Density-matrix bounds for doublet NaSi as its bond stretches, (5e, 8o)

The bond length is set to r = 2.5, 2.89, 3.5, 4.2, 4.9, 5.8 and 7.2 Å. At each point H is the Coulomb Hamiltonian of 5 electrons in the 8 natural orbitals of a ²B₂ CASSCF/cc-pVDZ solution, with 10 inner orbitals (6 a₁, 2 b₁, 2 b₂) kept full. This finite model is defined by its integrals in double precision, and its lower bounds say nothing about the continuum.

Orbitals at 2.89 Å (C2v labels; main atomic weights; outer means beyond the valence shells):
1 (a₁): Si 3sσ
2 (a₁): σ; Si 3p 68%, Na 3s 28%
3 (b₂): Si 3pπ
4 (a₁): σ*; Na 3s 61%, Si 3p 31%
5 (b₁): Si 3pπ
6 (b₂): outer Si dπ
7 (a₁): outer Si d
8 (b₁): outer Si dπ

E(r) is H's lowest doublet eigenvalue, in millihartree (mEh) from −450.693 hartree. The correlation energy will mean its depth below Φ, the high-spin determinant of these orbitals with most weight in that state. How do the lower bounds hold up along this path, and what do they prove about its shape?

Energy bounds are rounded outwards (lower ones down, upper ones up). The gaps and percentages that follow come from the printed numbers.

⟨H⟩ is linear in the one- and two-electron density matrices (the moments), so its minimum under conditions that every state obeys is a lower bound, here certified in interval arithmetic. The minimizing moments are called the optimum. With annihilators a, occupations n = a†a and their total N, ⟨B†B⟩ ≥ 0 for any linear combination B of monomials aa (D), a†a† (Q) or a†a (G). For aaa (T1) or a†aa (T2), the three-electron terms cancel in ⟨B†B + BB†⟩ ≥ 0. With S_z = S = 1/2, the sum rules are ⟨X(N↑ − 3)⟩ = ⟨X(N↓ − 2)⟩ = ⟨XS₊⟩ = 0 for X = 1 or a†a.

Full CI gives the trial state Ψ (²B₂), which is numerically exact, so the gaps below are the lower bounds' own slack.
r | natural occupations | weight of Φ | correlation energy | E ≤
2.5 Å | 1.94 1.89 1.00 0.07 0.06 0.02 0.02 0.02 | 0.91 | 64.8 | −53.561
2.89 Å | 1.93 1.87 1.00 0.10 0.05 0.02 0.02 0.02 | 0.89 | 66.1 | −66.273
3.5 Å | 1.93 1.72 1.00 0.27 0.04 0.02 0.01 0.01 | 0.80 | 75.7 | −61.678
4.2 Å | 1.93 1.46 1.00 0.53 0.04 0.01 0.01 0.01 | 0.63 | 95.1 | −54.450
4.9 Å | 1.93 1.26 1.00 0.73 0.04 0.01 0.01 0.01 | 0.50 | 116 | −51.267
5.8 Å | 1.93 1.12 1.00 0.87 0.04 0.01 0.01 0.01 | 0.42 | 137 | −50.063
7.2 Å | 1.93 1.03 1.00 0.96 0.04 0.01 0.01 0.01 | 0.37 | 161 | −49.735
At 4.9 Å, 5.8 Å and 7.2 Å, Φ is a poor reference. It may lie well above the Hartree–Fock determinant, which would make the relative gaps there look smaller.

Lower bounds, with each gap as a share of the correlation energy:
r | DQ | DQG | DQG+T1 | DQG+T1+T2
2.5 Å | −241.2 (290%) | −67.28 (21%) | −64.64 (17%) | −54.029 (0.72%)
2.89 Å | −247.4 (274%) | −79.85 (21%) | −77.14 (16%) | −66.765 (0.74%)
3.5 Å | −224.5 (215%) | −75.48 (18%) | −72.66 (15%) | −62.250 (0.76%)
4.2 Å | −198.0 (151%) | −68.43 (15%) | −65.49 (12%) | −55.024 (0.60%)
4.9 Å | −185.0 (115%) | −65.19 (12%) | −62.21 (9.4%) | −51.808 (0.47%)
5.8 Å | −180.5 (95%) | −63.88 (10%) | −60.91 (7.9%) | −50.586 (0.38%)
7.2 Å | −178.3 (80%) | −63.52 (8.6%) | −60.55 (6.7%) | −50.254 (0.32%)
mean seconds | 0.4 | 0.6 | 1.2 | 9.3

Next is the DQG optimum, uncertified. An eigenvalue is the least value of a condition's mean square over B with coefficients of norm 1 (– if above −10⁻⁵). At 2.5 Å another doublet is so close that the optimum may resemble a mixture of states.
r | DQG gap | largest difference from Ψ's occupations | T1 eigenvalue | T2 eigenvalue | gap closed by T1
2.5 Å | 13.719 | 0.087 | −0.013 | −0.023 | 19%
2.89 Å | 13.577 | 0.068 | −0.014 | −0.026 | 20%
3.5 Å | 13.802 | 0.051 | −0.015 | −0.028 | 20%
4.2 Å | 13.98 | 0.038 | −0.013 | −0.028 | 21%
4.9 Å | 13.923 | 0.036 | −0.012 | −0.028 | 21%
5.8 Å | 13.817 | 0.039 | −0.011 | −0.027 | 21%
7.2 Å | 13.785 | 0.041 | −0.011 | −0.026 | 22%

At 2.89 Å, Ψ has the leading weights |22100000⟩ 0.893, |20120000⟩ 0.038, |02102000⟩ 0.013 (digits are occupations of that point's natural orbitals, in order). The DQG optimum violates T2, for example on orbitals 3 [Si 3pπ] and 4 [σ*]. For B = a†₄↓a₄↑a₃↑ (braces are anticommutators), {B†, B} = n₃↑n₄↑(1−n₄↓) + (1−n₃↑)(1−n₄↑)n₄↓ = n₄↓ + n₃↑n₄↑ − n₃↑n₄↓ − n₄↑n₄↓ has the mean 0.006 in Ψ, but −0.008 in that optimum. Alone, this inequality gives E ≥ −79.81, closing 0.3% of the gap.

That optimum also violates T1, for example on orbitals 2 [σ], 3 [Si 3pπ] and 4 [σ*]. Take B₁ = a₄↑a₃↓a₂↑ and B₂ = a₄↑a₃↑a₂↓.
rounded mean of | Ψ | DQG
{B₁†, B₁} = n₂↑n₃↓n₄↑ + (1−n₂↑)(1−n₃↓)(1−n₄↑) = 1 − n₂↑ − n₃↓ − n₄↑ + n₂↑n₃↓ + n₂↑n₄↑ + n₃↓n₄↑ | 0.026 | 0.026
{B₂†, B₂} = n₂↓n₃↑n₄↑ + (1−n₂↓)(1−n₃↑)(1−n₄↑) | 0.006 | 0.001
{B₁†, B₂} = [n₄↑ + (1−n₄↑)]a†₂↑a†₃↓a₃↑a₂↓ = a†₂↑a†₃↓a₃↑a₂↓ | −0.004 | −0.015
In the last column the cross term's size exceeds the Cauchy–Schwarz limit √(0.026×0.001) = 0.005. For B = B₁ + 2B₂, ⟨B†B + BB†⟩ = 0.026 + 4×0.001 − 4×0.015 = −0.030, against 0.034 in Ψ. Alone, this 2×2 block gives E ≥ −79.83, closing 0.1% of the gap.

At 4.2 Å, where the DQG gap is largest in mEh, Ψ has the leading weights |22100000⟩ 0.631, |20120000⟩ 0.186, |21110000⟩ 0.133. The DQG optimum violates T2, for example on orbitals 1 [Si 3sσ], 2 [σ], 4 [σ*] and 5 [Si 3pπ]. Take B₁ = a†₄↑a₅↑a₁↑ and B₂ = a†₂↓a₅↓a₁↑.
rounded mean of | Ψ | DQG
{B₁†, B₁} = n₁↑(1−n₄↑)n₅↑ + (1−n₁↑)n₄↑(1−n₅↑) = n₄↑ − n₁↑n₄↑ + n₁↑n₅↑ − n₄↑n₅↑ | 0.005 | 0.010
{B₂†, B₂} = n₁↑(1−n₂↓)n₅↓ + (1−n₁↑)n₂↓(1−n₅↓) | 0.005 | 0.009
{B₁†, B₂} = −[n₁↑ + (1−n₁↑)]a†₂↓a†₅↑a₅↓a₄↑ = −a†₂↓a†₅↑a₅↓a₄↑ | 0.000 | −0.021
In the last column the cross term's size exceeds the Cauchy–Schwarz limit √(0.010×0.009) = 0.009. For B = B₁ + B₂, ⟨B†B + BB†⟩ = 0.010 + 0.009 − 2×0.021 = −0.023, against 0.010 in Ψ. Alone, this 2×2 block gives E ≥ −68.30, closing 0.9% of the gap.

That optimum also violates T1, for example on orbitals 1 [Si 3sσ], 2 [σ], 4 [σ*] and 5 [Si 3pπ]. Take B₁ = a₅↑a₂↑a₁↓ and B₂ = a₅↑a₄↑a₁↓.
rounded mean of | Ψ | DQG
{B₁†, B₁} = n₁↓n₂↑n₅↑ + (1−n₁↓)(1−n₂↑)(1−n₅↑) = 1 − n₁↓ − n₂↑ − n₅↑ + n₁↓n₂↑ + n₁↓n₅↑ + n₂↑n₅↑ | 0.014 | 0.011
{B₂†, B₂} = n₁↓n₄↑n₅↑ + (1−n₁↓)(1−n₄↑)(1−n₅↑) | 0.017 | 0.000
{B₁†, B₂} = [n₁↓n₅↑ − (1−n₁↓)(1−n₅↑)]a†₂↑a₄↑ = −(1 − n₁↓ − n₅↑)a†₂↑a₄↑ | −0.003 | 0.015
In the last column B₂ has a mean square of about zero, which by Cauchy–Schwarz leaves no room for such a cross term. For B = B₁ − B₂, ⟨B†B + BB†⟩ = 0.011 + 0.000 − 2×0.015 = −0.019, against 0.037 in Ψ. Alone, this 2×2 block gives E ≥ −68.37, closing 0.4% of the gap.

At 7.2 Å, Ψ has the leading weights |22100000⟩ 0.368, |20120000⟩ 0.334, |21110000⟩ 0.249. The DQG optimum violates T2, for example on orbitals 1 [Si 3sσ], 2 [σ], 4 [σ*] and 5 [Si 3pπ]. Take B₁ = a†₄↑a₅↑a₁↑ and B₂ = a†₂↓a₅↓a₁↑.
rounded mean of | Ψ | DQG
{B₁†, B₁} = n₁↑(1−n₄↑)n₅↑ + (1−n₁↑)n₄↑(1−n₅↑) = n₄↑ − n₁↑n₄↑ + n₁↑n₅↑ − n₄↑n₅↑ | 0.005 | 0.008
{B₂†, B₂} = n₁↑(1−n₂↓)n₅↓ + (1−n₁↑)n₂↓(1−n₅↓) | 0.004 | 0.006
{B₁†, B₂} = −[n₁↑ + (1−n₁↑)]a†₂↓a†₅↑a₅↓a₄↑ = −a†₂↓a†₅↑a₅↓a₄↑ | 0.000 | −0.017
In the last column the cross term's size exceeds the Cauchy–Schwarz limit √(0.008×0.006) = 0.007. For B = B₁ + B₂, ⟨B†B + BB†⟩ = 0.008 + 0.006 − 2×0.017 = −0.020, against 0.009 in Ψ. Alone, this 2×2 block, the better of two tried, gives E ≥ −63.43, closing 0.7% of the gap.

One point's lower bound and another's upper bound enclose E(7.2 Å) − E(2.89 Å), which the trial energies put at 16.538.
conditions | at least | at most | width over that
DQG | −63.52 − (−66.273) = 2.753 | −49.735 − (−79.85) = 30.115 | 165%
DQG+T1 | −60.55 − (−66.273) = 5.723 | −49.735 − (−77.14) = 27.405 | 131%
DQG+T1+T2 | −50.254 − (−66.273) = 16.019 | −49.735 − (−66.765) = 17.03 | 6.1%
DQG+T1+T2 proves that 2.89 Å is the lowest of these points in this orbital space, whereas DQG+T1 cannot rule out 3.5 Å.